Cutting a wheel with 8 spokes into fragments: lower bounds in the attractive Hubbard model

The nine sites have one orbital each, and the 16 bonds are 1–2–…–9, 1–8, 1–9, 2–9, 3–9, 4–9, 5–9, 6–9 and 7–9. The Hamiltonian is H = −t Σ hᵢⱼ + U Σ nᵢ↑nᵢ↓, where hᵢⱼ = Σσ (c†ᵢσ cⱼσ + h.c.) hops along a bond. Here t = −1 and U = −4, so energies are in units of |t|.

We bound E₀, the lowest energy of this finite lattice model with seven electrons, using interacting pieces of at most four sites.

Bounds are rounded outwards (lower ones down, upper ones up, after a tiny safety margin that can shift even round values). Gaps and percentages come from the printed numbers.

From above, the best determinant found gives −18.432 and a Lanczos vector of spin 1/2 over 10,584 determinants gives E₀ ≤ −19.696, with a hopping energy of −10.7. For a lower bound, put xᵢ = nᵢ − 1 and qᵢ = xᵢ²/2. Since Σxᵢ = −2, the on-site terms equal −4Σqᵢ + 4, and any multiple μ(Σxᵢ + 2) can be subtracted. If H is cut into pieces, E₀ is at least the sum of their lowest eigenvalues, each taken over all electron numbers N and spins S (Anderson's bound).

Start with the bonds. Each term is shared equally among those of the 16 pieces that contain it. Here μ = −2.4, which leaves a constant of 8.8. Like pieces share a row.

piece | how many | N, S | energy ≥
h₁₂ − (4/3)(q₁ + q₂) + 0.8(x₁ + x₂) | 8 | 0, 0 | −2.934
h₁₉ − (4/3)q₁ − 0.5q₉ + 0.8x₁ + 0.3x₉ | 8 | 2, 0 | −2.603

So E₀ ≥ 8.8 − 8×2.934 − 8×2.603 = −35.496. The pieces' ground states disagree: ⟨q₁⟩ is 0.324 in {1, 9} but 0.500 in {1, 8} (the symmetry-averaged trial state has 0.365). Moving a little of a term to the piece where it contributes the higher energy raises the sum.

The next table tunes the shares, then adds a free-electron piece that spans the whole graph (its minimum is −Σ|one-electron levels|), and then lets overlapping pieces trade terms Sᵢ·Sⱼ, xᵢxⱼ and longer hops that cancel in the sum. Each entry has its own tuned μ.

pieces | how many | sites in each | equal | tuned | free piece | trades | gap/hopping energy | seconds
bonds | 16 | 2 | −34.56 | −34.23 | −25.08 | −25.08 | 50% | 0.2
connected triples | 36 | 3 | −30.30 | −23.68 | −23.50 | −23.34 | 34% | 1.2
triangles | 8 | 3 | −23.68 | −23.68 | −23.50 | −23.50 | 36% | 0.1
connected sets of four | 64 | 4 | −28.38 | −22.32 | −22.27 | −21.91 | 21% | 2.5
fused triangles (joined in pairs where they share a bond) | 8 | 4 | −23.27 | −22.32 | −22.27 | −21.92 | 21% | 0.3

For the connected sets of four, the three steps remove 70%, 1% and 4% of the equal shares' gap.

Here is a whole certificate on the fused triangles, with the shares from the column “trades” rounded. Here μ = −0.77, which leaves a constant of 5.54. Copies are images under the symmetries of H. A piece's slack is its mean in the symmetry-averaged trial state less its bound.

piece | copies | N, S | energy ≥ | slack
0.5(h₁₂ + h₂₃) + 0.15h₁₃ + 0.22(h₁₉ + h₃₉) + 0.44h₂₉ − 0.06(q₁ + q₃) − 3.88q₂ − 0.5q₉ + 0.16(x₁ + x₃) + 0.44x₂ + 0.15x₉ − 0.01(x₁x₉ + x₃x₉) + 0.02x₂x₉ − 0.25(S₁·S₉ + S₃·S₉) + 0.5S₂·S₉ | 8 | 4, 0 | −3.232 | 0.246
−0.15(h₁₃ + h₁₇ + h₂₄ + h₂₈ + h₃₅ + h₄₆ + h₅₇ + h₆₈) + 0.12(h₁₉ + h₂₉ + h₃₉ + h₄₉ + h₅₉ + h₆₉ + h₇₉ + h₈₉) + 0.01(x₁ + x₂ + x₃ + x₄ + x₅ + x₆ + x₇ + x₈) − 0.43x₉ | 1 | free | −1.671 | 0.323

So E₀ ≥ 5.54 − 8×3.232 − 1.671 = −21.987. The slacks of all copies add up to 2.291, which is this certificate's gap, and 86% of that lies in the piece on {1, 2, 3, 9} and its images. The best entry in the table of all the cuts gives −21.91 ≤ E₀ ≤ −19.696.